The first gap of a non-separable two-dimensional optical lattice, without searching the zone

An atom in the infinite continuum has H = −(∂x² + 2∂y²) + V, of period 2π in each coordinate, with

V = −1.5 C₁ − 1.5 C₂ − 0.8 C₃ + 0.8 C₄ − C₅
C₁ = cos x
C₂ = cos y
C₃ = cos x cos y
C₄ = cos 2y
C₅ = cos x cos 2y

All quantities are dimensionless, and Eₙ(k) is the nth Bloch level. Bound Δ = min E₂(k) − max E₁(k).

Bounds are rounded outwards (lower ones down, upper ones up). Percentages and bounds on Δ come from the printed numbers.

First compare with separable potentials. For factors in [−1, 1], a product falls short of 1 by at most the sum of their shortfalls, and is at most the mean of their squares. Both bounds are exact at the origin:

−1 + cos x + cos y ≤ C₃ ≤ 1/2 + (1/4) cos 2x + (1/4) cos 2y
−1 + cos x + cos 2y ≤ C₅ ≤ 1/2 + (1/4) cos 2x + (1/4) cos 4y
V ≥ V₋ = −0.9 − 1.5 cos x − 0.45 cos 2x − 1.5 cos y + 0.6 cos 2y − 0.25 cos 4y
V ≤ V₊ = 1.8 − 3.3 cos x − 2.3 cos y − 0.2 cos 2y

Their bands are sums of one-dimensional bands, whose edges are periodic or antiperiodic levels. Leaving out the constants:

axis | V₋: band 1 starts above | V₋: band 2 starts above | V₊: band 1 ends below
x | −0.848 | 0.764 | −2.081
y | −0.418 | 0.936 | −0.947

So E₁ ≤ 1.8 − 2.081 − 0.947 = −1.228 and, exciting along y, E₂ ≥ −0.9 − 0.848 + 0.936 = −0.812. That proves Δ ≥ 0.416.

Next put walls at x, y = ±π. Every Bloch state is allowed by free (Neumann) walls, and every state within hard (Dirichlet) walls obeys any Bloch condition. So at all k, E₂ is at least the second free level N₂, and E₁ at most the first hard level D₁. The box's states separate by parity. Term by term V ≥ −(1.5×1 + 1.5×1 + 0.8×1 + 0.8×1 + 1×1) = −5.6, and subdividing the cell proves V ≥ v = −4.01.

The factor cosⁿ(x/2) vanishes on the walls, and has ⟨−∂x²⟩ = n²/(8n − 4) and ⟨cos hx⟩ = n!²/[(n − h)!(n + h)!]. The product with n = 3 and 2 has kinetic energy 9/20 + 2/3, and ⟨C₁⟩ = 3/4, ⟨C₂⟩ = 2/3, ⟨C₃⟩ = 1/2, ⟨C₄⟩ = 1/6 and ⟨C₅⟩ = 1/8. So D₁ ≤ −1.400, which with the bound from V₋ gives Δ ≥ 0.588.

N₂ is the least of the second all-even free level and the other parities' lowest ones.

In large bases of sines and cosines, Ritz's method and a Schur complement, with V ≥ −4.01 on the omitted functions, give:

walls | first function | its energy | lowest level | second level
free | 1 | 0 | [−1.516, −1.515] | [1.109, 1.110]
free | sin(y/2) | 1.25 | [0.445, 0.446] | –
free | sin(x/2) | 1 | [0.14117, 0.14118] | –
free | sin(x/2) sin(y/2) | 2.05 | [1.475, 1.476] | –
hard | cos(x/2) cos(y/2) | −0.95 | [−1.45298, −1.45297] | –

So N₂ ≥ 0.14117, from the sin(x/2) level, D₁ ≤ −1.45297, and Δ ≥ 1.59414. Conversely, E₂ ≤ 0.14118 at k = (1/2, 0) and E₁ ≥ −1.45298 at (1/2, 1/2), so Δ ≤ 1.59416. Reflected in the walls, a box's states are Bloch states, and here the walls lose nothing within the precision. Smaller bases, with at least one function for each level, fall short of that upper bound on Δ as follows.

kinetic energy up to | free functions | N₂ ≥ | D₁ ≤ | Δ ≥ | relative shortfall | time
1 | 5 | −2.69 | −0.94 | −1.75 | 210% | 23 ms
2.5 | 9 | −1.38 | −0.94 | −0.44 | 128% | 48 ms
5 | 16 | 0.04 | −1.37 | 1.41 | 12% | 22 ms
10 | 28 | 0.135 | −1.444 | 1.579 | 0.95% | 57 ms
20 | 51 | 0.14111 | −1.45291 | 1.59402 | 0.0088% | 35 ms

Moving one pair of walls to 0 and 2π gives N₂ ≥ −1.511 and D₁ ≤ 0.254 for x; N₂ ≥ −1.458 and D₁ ≤ 0.473 for y. Each of these fails to separate the bands.